Onsager's lower bound for Ts⁺

The tennessine ion Ts⁺ has 116 electrons and a fixed nucleus, with H = Σᵢ(−½∇ᵢ² − 117/rᵢ) + W (continuum, nonrelativistic, atomic units), where W sums 1/rᵢⱼ over 6670 pairs. Bound its lowest energy E by replacing W with a one-electron potential.

Bounds are rounded outwards (lower ones down, upper ones up). Gaps and percentages come from the printed numbers.

The Hartree–Fock determinant [Rn] 5f¹⁴ 6d¹⁰ 7s² 7p⁴ ³P gives E ≤ −45400. Its repulsion, 16621, is a spherical Hartree energy of 17258 less X = 637 for exchange and self-interaction. Dropping W leaves hydrogenic shells with 2, 8, 18, 32, 50 and 6 electrons, so E ≥ −117²(2/2 + 8/8 + 18/18 + 32/32 + 50/50 + 6/72) ≥ −69586.

Smear each electron into a unit cloud ∝ exp(−|x − xᵢ|²/s²). By Newton's theorem two clouds repel by at most 1/rᵢⱼ, and the 116 clouds minus any screening charge σ have positive Coulomb energy, a square that we drop. If σ is a sum of Gaussians with charges q and radii a,

W ≥ Σᵢu(rᵢ) − D,  u(r) = Σq erf(r/√(a² + s²))/r − 1/(√(2π)s),  D = ΣΣqq′/√(π(a² + a′²)).

The electrons are now independent, so E is at least the sum of the 116 lowest levels of −½∇² − 117/r + u, less D. One Gaussian, with q = 85, a = 0.19 and s = 0.048, makes u = 85 erf(r/√0.038404)/r − 1/(0.048√(2π)) and D = 85²/(0.19√(2π)) ≤ 15170.31. Sturm counts bound the levels from below, per electron: 1s² −6364.33, 2s² −1242.65, 2p⁶ −1239.11, 3s² −337.19, 3p⁶ −330.50, 3d¹⁰ −316.43, 4s² −101.21, 4p⁶ −94.71, 4d¹⁰ −80.62, 4f¹⁴ −56.01, 5s² −51.71, 5p⁶ −48.95, 5d¹⁰ −43.49, 5f¹⁴ −35.66, 6s² −34.11, 6p⁶ −32.76, 6d¹⁰ −30.11, 5g⁶ −28.92, so E ≥ −32901.98 − 15170.31 ≥ −48073.

Mean radii run from 0.013 to 2.8, so let each electron take, at each r, the allowed s that makes u largest. Each row refits the parameters (the first four rows start from the later ones), and its gap is measured from −45400.

Gaussians in σ | total charge | allowed widths | E ≥ | gap | gap/X | seconds
1 | 85 | 0.048 | −48073 | 2673 | 4.20 | 1
6 | 114.65 | 0.038 | −46880 | 1480 | 2.32 | 1
6 | 114.8 | 0.022, 0.084 | −46325 | 925 | 1.45 | 2
6 | 115.3 | 0.017, 0.044, 0.14 | −46171 | 771 | 1.21 | 2
1 | 83.7 | all | −47604 | 2204 | 3.46 | 0.8
2 | 103.3 | all | −46270 | 870 | 1.37 | 1
3 | 109.9 | all | −46063 | 663 | 1.04 | 2
4 | 112.5 | all | −46033 | 633 | 0.994 | 3
5 | 115.2 | all | −46024 | 624 | 0.980 | 4
6 | 115.4 | all | −46022 | 622 | 0.976 | 5

Of the first row's gap, more Gaussians alone remove 45%, free widths alone 18%, and both 77%.

With the single width 0.038, (q, a) = (0.75, 0.034), (3.8, 0.045), (12.7, 0.072), (34.1, 0.17), (41.1, 0.47), (22.2, 1.3) gives D ≤ 16398.53 and, per electron, the lower bounds 1s² −6255.46, 2s² −1167.84, 2p⁶ −1155.14, 3s² −322.16, 3p⁶ −310.40, 3d¹⁰ −283.85, 4s² −99.44, 4p⁶ −92.82, 4d¹⁰ −78.89, 4f¹⁴ −57.59, 5s² −33.13, 5p⁶ −30.06, 5d¹⁰ −24.05, 5f¹⁴ −15.94, 6s² −14.82, 6p⁶ −13.72, 6d¹⁰ −11.85, 7s² −11.16, 7p⁴ −10.98, so E ≥ −30480.60 − 16398.53 ≥ −46880.

The last row's (q, a) = (1.6, 0.012), (4.9, 0.032), (13.5, 0.076), (32.5, 0.18), (40.6, 0.47), (22.3, 1.3) gives D ≤ 17195.23 (the unrounded sum of self-energies near 85.1, 299, 957, 2341, 1399, 153 and cross terms near 259, 317, 325, 156, 31.0, 905, 983, 477, 94.8, 2534, 1299, 261, 2958, 623, 739). At a few radii, with one term for each Gaussian and the smeared electron's self-energy last, adding the terms as rounded:

r | best s | u(r) | screened charge 117 − ru
0.01 | 0.0092 | 104 + 161 + 198 + 203 + 97 + 19 − 43 = 739 | 109.6
0.03 | 0.015 | 52 + 126 + 187 + 201 + 97 + 19 − 27 = 655 | 97.4
0.1 | 0.033 | 16.0 + 48.9 + 123.1 + 182.1 + 95.8 + 19.3 − 12.1 = 473.1 | 69.7
0.3 | 0.080 | 5.3 + 16.3 + 45.0 + 104.9 + 84.8 + 19.0 − 5.0 = 270.3 | 35.9
1 | 0.29 | 1.60 + 4.90 + 13.50 + 32.50 + 40.18 + 15.87 − 1.38 = 107.17 | 9.8
3 | 1.1 | 0.53 + 1.63 + 4.50 + 10.83 + 13.53 + 7.34 − 0.36 = 38.00 | 3.0

Its lowest levels, beside those of the bare nucleus:

subshell | electrons | −117²/2n² | level ≥ | running sum
1s | 2 | −6845 | −6118.08 | −12236.16
2s | 2 | −1711 | −1122.16 | −14480.48
2p | 6 | −1711 | −1096.24 | −21057.92
3s | 2 | −761 | −310.51 | −21678.94
3p | 6 | −761 | −296.70 | −23459.14
3d | 10 | −761 | −270.28 | −26161.94
4s | 2 | −428 | −91.91 | −26345.76
4p | 6 | −428 | −84.89 | −26855.10
4d | 10 | −428 | −71.51 | −27570.20
4f | 14 | −428 | −52.55 | −28305.90
5s | 2 | −274 | −25.05 | −28356.00
5p | 6 | −274 | −21.85 | −28487.10
5d | 10 | −274 | −15.91 | −28646.20
5f | 14 | −274 | −8.09 | −28759.46
6s | 2 | −190 | −5.63 | −28770.72
6p | 6 | −190 | −4.43 | −28797.30
6d | 10 | −190 | −2.38 | −28821.10
7s | 2 | −140 | −1.09 | −28823.28
7p | 4 | −140 | −0.79 | −28826.44

So E ≥ −28826.44 − 17195.23 ≥ −46022, and the gap of 622 is 1.4% of the upper bound's size and 3.7% of the repulsion. Deleting each Gaussian in turn, without refitting, costs 86, 430, 1693, 4276, 2308 and 206.

Evaluating each step in the determinant splits the gap (uncertified):

source | first row | last row
smearing | 948 | 268
square: clouds about their spherical mean | 574 | 347
square: that mean minus σ | 952 | 3
the rest: orbital relaxation, mesh and rounding | 199 | 4

The hole energy, u minus the potential of σ, stands in for exchange. Per electron:

orbital | ⟨r⟩ | s there | exchange | hole energy | ratio
1s | 0.013 | 0.010 | −41.5 | −63.8 | 1.5
2s | 0.054 | 0.022 | −17.7 | −30.7 | 1.7
2p | 0.045 | 0.019 | −17.7 | −34.0 | 1.9
3s | 0.13 | 0.040 | −9.50 | −17.1 | 1.8
3p | 0.12 | 0.037 | −9.38 | −18.0 | 1.9
3d | 0.11 | 0.035 | −9.28 | −19.1 | 2.1
4s | 0.27 | 0.072 | −5.26 | −9.67 | 1.8
4p | 0.26 | 0.070 | −5.11 | −9.90 | 1.9
4d | 0.26 | 0.070 | −4.87 | −10.1 | 2.1
4f | 0.23 | 0.062 | −4.53 | −10.3 | 2.3
5s | 0.52 | 0.14 | −2.87 | −5.26 | 1.8
5p | 0.53 | 0.14 | −2.71 | −5.22 | 1.9
5d | 0.55 | 0.15 | −2.41 | −5.01 | 2.1
5f | 0.60 | 0.16 | −1.88 | −4.52 | 2.4
6s | 1.0 | 0.29 | −1.22 | −2.42 | 2.0
6p | 1.1 | 0.33 | −1.08 | −2.25 | 2.1
6d | 1.3 | 0.40 | −0.790 | −1.88 | 2.4
7s | 2.5 | 0.87 | −0.346 | −0.839 | 2.4
7p | 2.8 | 1.0 | −0.285 | −0.700 | 2.5

Summed over the determinant's electrons, hole energies overshoot exchange by 45, 124, 165, 171, 83, 20 and 2.6 in shells n = 1, 2, 3, 4, 5, 6 and 7. The gap is 995 times the 7p orbital's binding energy, 0.625, far too coarse for ionization energies.